Sturmian bounds for H₆⁵⁺ as a piece of the triangular lattice

Nuclei 1–6, each of charge 1, are fixed in the xy plane at (0,0), (1,1), (3,1), (4,2), (6,2) and (8,2), with x in units of 0.4 and y in units of 0.4√3. An electron in ℝ³, at distances r₁, …, r₆ from them, has H = −½Δ − 1/r₁ − … − 1/r₆ in atomic units. We enclose its ground energy E.

Bounds are rounded outwards (lower ones down, upper ones up), and the ratios Mv/v up for E's lower bound and down for its upper one. Gaps and percentages of −E come from the printed bounds.

The point group is Cs, and no two sites are equivalent. The table gives the distances Rᵢⱼ, the potential of the other charges Zⱼ, and ⟨H⟩ (rounded up) in each nucleus's own 1s orbital. Distances, overlaps and matrices are shown rounded, but used unrounded.
site | to 1 | to 2 | to 3 | to 4 | to 5 | to 6 | Σ Zⱼ/Rᵢⱼ | 1s energy
1 | 0 | 0.8 | 1.39 | 2.12 | 2.77 | 3.49 | 3.09 | −3.00
2 | 0.8 | 0 | 0.8 | 1.39 | 2.12 | 2.88 | 4.04 | −3.49
3 | 1.39 | 0.8 | 0 | 0.8 | 1.39 | 2.12 | 4.42 | −3.77
4 | 2.12 | 1.39 | 0.8 | 0 | 0.8 | 1.6 | 4.32 | −3.71
5 | 2.77 | 2.12 | 1.39 | 0.8 | 0 | 0.8 | 4.05 | −3.51
6 | 3.49 | 2.88 | 2.12 | 1.6 | 0.8 | 0 | 2.98 | −2.93
Site 3 gives E ≤ −3.77, and merging all 6 units of charge gives E ≥ −18.

In the inner product of −½Δ + k²/2, k/rᵢ = Σₙ Pᵢₙ/n, where Pᵢₙ projects on the n² Sturmians of shell n about site i (hydrogen orbitals, all with exponent k). So H ≥ −k²/2 exactly when K = Σ ZᵢPᵢₙ/n is at most k (Birman–Schwinger). Past shell N, replacing 1/n by 1/(N+1) raises K and gives a lower bound on E, while replacing it by 0 gives an upper bound. As Σₙ Pᵢₙ = 1, either leaves a finite matrix.

For N = 1, K ≤ 3 + ½Σ ZᵢPᵢ₁, and that sum's nonzero eigenvalues are those of Mᵢⱼ = S(Rᵢⱼ)Zⱼ, with the overlap S(R) = (1+kR)e^(−kR). For a positive v, the top one lies between the least and greatest (Mv)ᵢ/vᵢ (Collatz–Wielandt). At k = 3.8, S(0.8) = 0.193, S(1.39) = 0.032, S(1.6) = 0.016, S(2.12) = 0.0029 and the rest are under 0.0005. Here are M and a v:
M | 1 | 2 | 3 | 4 | 5 | 6 | v | Mv/v
1 | 1 | 0.193 | 0.032 | 0.003 | <0.001 | <0.001 | 1 | 1.229
2 | 0.193 | 1 | 0.193 | 0.032 | 0.003 | <0.001 | 1 | 1.422
3 | 0.032 | 0.193 | 1 | 0.193 | 0.032 | 0.003 | 1 | 1.455
4 | 0.003 | 0.032 | 0.193 | 1 | 0.193 | 0.016 | 1 | 1.438
5 | <0.001 | 0.003 | 0.032 | 0.193 | 1 | 0.193 | 1 | 1.423
6 | <0.001 | <0.001 | 0.003 | 0.016 | 0.193 | 1 | 1 | 1.213
So K ≤ 3 + 1.455/2 ≤ 3.8, and E ≥ −7.22.
For the upper bound, K ≥ Σ ZᵢPᵢ₁. At k = 2.15, S(0.8) = 0.487, S(1.39) = 0.202, S(1.6) = 0.142, S(2.12) = 0.059, S(2.77) = 0.018, S(2.88) = 0.015 and S(3.49) = 0.0047. Here are M and a v:
M | 1 | 2 | 3 | 4 | 5 | 6 | v | Mv/v
1 | 1 | 0.487 | 0.202 | 0.059 | 0.018 | 0.005 | 3 | 2.368
2 | 0.487 | 1 | 0.487 | 0.202 | 0.059 | 0.015 | 5 | 2.186
3 | 0.202 | 0.487 | 1 | 0.487 | 0.202 | 0.059 | 6 | 2.191
4 | 0.059 | 0.202 | 0.487 | 1 | 0.487 | 0.142 | 6 | 2.162
5 | 0.018 | 0.059 | 0.202 | 0.487 | 1 | 0.487 | 5 | 2.188
6 | 0.005 | 0.015 | 0.059 | 0.142 | 0.487 | 1 | 3 | 2.242
So K reaches 2.162 ≥ 2.15, and E ≤ −2.31125.

More shells, with k tuned, give these bounds in interval arithmetic. Only functions invariant under Cs are needed, as the ground state is positive.
N | functions | tail 6/(N+1) | lower | upper | gap/(−E) | time
1 | 6 | 3 | −6.88 | −2.36 | 98% | 30 ms
2 | 24 | 2 | −5.15 | −3.37 | 39% | 20 ms
3 | 60 | 3/2 | −4.77 | −4.03 | 16% | 40 ms
4 | 120 | 6/5 | −4.67 | −4.37 | 6.5% | 40 ms
6 | 336 | 6/7 | −4.620 | −4.561 | 1.3% | 0.1 s
8 | 720 | 2/3 | −4.611 | −4.591 | 0.43% | 0.4 s
11 | 1716 | 1/2 | −4.6073 | −4.6003 | 0.15% | 2.5 s
From N = 6 to 11 the gap falls like N^−3.5. The upper bound passes site 3's −3.77 by N = 3. An uncertified Ritz calculation in 294 Gaussians gives −4.6049.

A cut only misprices the weight beyond it. Here, uncertified, are the N = 11 trial state's weights ⟨Pᵢₙ⟩ in percent, the Gaussians' ⟨1/rᵢ⟩ = −∂E/∂Zᵢ, and the same derivative of the N = 2 lower bound.
site | n=1 | 2 | 3 | 4 | 5 | 6 | n>6 | ⟨1/rᵢ⟩ | at N=2
1 | 5.1 | 16.3 | 27.4 | 24.7 | 14.1 | 6.0 | 6.4 | 0.662 | 0.992
2 | 23.2 | 31.7 | 25.8 | 11.9 | 3.9 | 1.5 | 2.0 | 1.04 | 1.35
3 | 48.9 | 34.8 | 12.3 | 2.1 | 1.1 | 0.2 | 0.6 | 1.42 | 1.64
4 | 44.0 | 36.5 | 13.9 | 3.7 | 0.8 | 0.4 | 0.7 | 1.36 | 1.56
5 | 20.9 | 29.2 | 27.4 | 13.4 | 5.0 | 1.8 | 2.3 | 0.990 | 1.25
6 | 3.3 | 11.9 | 23.9 | 26.5 | 17.8 | 8.1 | 8.5 | 0.594 | 0.916
So ⟨−½Δ⟩ ≈ −4.605 + 0.662 + 1.04 + 1.42 + 1.36 + 0.990 + 0.594 ≈ 1.5. Cutting only some sites from 8 shells to 2 drops the lower bound from −4.611 to −4.795 for {6} (4.0% of −E), −4.763 for {1} (3.3%), −4.676 for {5} (1.4%), −4.666 for {2} (1.2%), −4.627 for {4} (0.35%) and −4.624 for {3} (0.28%).

Changing the charge of {4}, at N = 8:
charge | E
0.25 | [−3.741, −3.718]
0.5 | [−4.001, −3.980]
0.75 | [−4.289, −4.269]
1 | [−4.611, −4.591]
1.25 | [−4.972, −4.948]
1.5 | [−5.377, −5.346]
E is concave in it, with slope −⟨1/r₄⟩. So the chords from 1 to 0.75 and 1.25 prove 1.2 ≤ ⟨1/r₄⟩ ≤ 1.53.